How low can the lattice energy of rigid-ion KMnF₃ be, over all crystal structures?

Ions are modelled as classical hard spheres with central point charges: K⁺ of radius 1.4 Å, Mn²⁺ of radius 0.85 Å and F⁻ of radius 1.35 Å. Two ions that don't overlap have the energy Z_i Z_j/r, with r in Å, so the unit is e²/(4πε₀ Å), about 14.4 eV. The radii only define a model, which needn't reproduce a real compound. Bound E₀, the infimum of the Ewald energy per formula unit over all periodic arrangements with the composition KMnF₃, at any density and with any cell.

Bounds are rounded outwards (lower ones down, upper ones up), and the separate crystals' energies up. Gaps come from the printed bounds, as does the final percentage saved, which is rounded up.

Onsager spreads each charge over its ion's surface. By Newton's theorem no pair energy changes, and the total with the self-energies Z²/(2R) is a nonnegative field energy. So E₀ ≥ −(1/1.4 + 4/0.85 + 3/1.35)/2 ≈ −(0.7143 + 4.7059 + 2.2222)/2 ≥ −3.822. Shells of like sign may overlap, since that only lowers their repulsion. So the cations' shells can grow by δ if the anions' shrink by δ. The best δ solves 1/(1.4 + δ)² + 4/(0.85 + δ)² = 3/(1.35 − δ)², and δ = 0.36 gives E₀ ≥ −(1/1.76 + 4/1.21 + 3/0.99)/2 ≈ −(0.5682 + 3.3058 + 3.0303)/2 ≥ −3.453.

The contact distances are K–K 2.8, K–Mn 2.25, K–F 2.75, Mn–Mn 1.7, Mn–F 2.2, F–F 2.7, and the radius ratios are 1.04 and 0.63. Each structure type (or its antitype) below has its free parameters tuned within a range and is shrunk until ions touch. Only the nearest shells are listed.
type | F around K | F around Mn | touching, to 0.5% | volume (Å³) | E, at most
tilted perovskite (c/a = 2.31) | 3 at 2.76, 6 at 3.03 | 6 at 2.20, 6 at 4.54 | K–F, Mn–F | 81.4 | −2.832
cubic perovskite | 12 at 3.11, 24 at 5.39 | 6 at 2.20, 24 at 4.92 | Mn–F | 85.2 | −2.813
ilmenite (c/a = 3.04) | 6 at 2.75, 3 at 4.04 | 6 at 2.20–2.21, 3 at 4.15 | K–F, Mn–F | 92.0 | −2.807
BaNiO₃ (c/a = 1) | 6 at 3.11, 6 at 3.71 | 6 at 2.20, 6 at 4.91 | Mn–F, F–F | 104 | −2.707
The first is R-3c (hexagonal axes) with a = 6.248 and c/a = 2.313, K at (0, 0, 1/4), Mn at (0, 0, 0), F at (0.441, 0, 1/4). Separate crystals, KF (CsCl type, −0.6409) + MnF₂ (rutile type, −2.1866), give −2.827.
The tilted perovskite type lies 0.621 above the better smearing bound. No shells overlap in it, so all of that is field energy.

More generally, replace each pair energy by a smooth h_ij(r) that is no larger beyond contact. If the matrix of Fourier transforms ĥ_ij(k) is positive semidefinite, the sum of h over all pairs and self-pairs is a sum of squares over k, so E₀ ≥ −[h_KK(0) + h_MnMn(0) + 3h_FF(0)]/2. A semidefinite program takes h_ij as a Gaussian-smoothed pair energy plus a polynomial in r² times a Gaussian, and interval arithmetic verifies it. Its dual is the relaxed optimum, a set of neighbour shells (uncertified, and counted only above 0.02 neighbours) that no crystal need have. Gaps are relative to the best lattice energy found.
method | F touching K | F touching Mn | h_KK(0), h_MnMn(0), h_FF(0) | lower bound | gap | seconds (per Gaussian width)
ionic radii | – | – | 0.714, 4.706, 0.741 | −3.822 | 35% | –
shifted radii | – | – | 0.5682, 3.3058, 1.0101 | −3.453 | 22% | –
degree 3 | 6.55 | 12.1 | 0.5358, 2.8930, 0.9557 | −3.148 | 11% | 0.3
degree 7 | 4.41 | 11.5 | 0.4903, 2.7094, 0.9865 | −3.080 | 8.8% | 0.6
degree 15 | 4.68 | 11.3 | 0.484, 2.674, 0.995 | −3.072 | 8.5% | 1.1
degree 23 | 4.68 | 11.3 | 0.4844, 2.6758, 0.9943 | −3.072 | 8.5% | 2.7
So −3.072 ≤ E₀ ≤ −2.832.

nearest shells | relaxed optimum | tilted perovskite type
K around K | 5.47 at 6.00, 0.22 at 7.20 | 6 at 4.34, 6 at 6.02
Mn around K | 4.62 at 3.78, 1.28 at 5.36 | 2 at 3.61, 6 at 3.80
F around K | 4.68 at 2.75, 3.95 at 4.50 | 3 at 2.76, 6 at 3.03
Mn around Mn | 10.7 at 3.19, 8.34 at 4.71 | 6 at 4.34, 6 at 6.02
F around Mn | 11.3 at 2.20, 10.4 at 3.84 | 6 at 2.20, 6 at 4.54
F around F | 10.2 at 2.70, 18.5 at 4.19 | 4 at 3.03, 4 at 3.19
Without the hard cores between like charges, the bound falls to −3.087, and the optimum has F–F pairs at 2.61.

So forming KMnF₃ from the separate crystals above can save at most 8.7% of their lattice energy.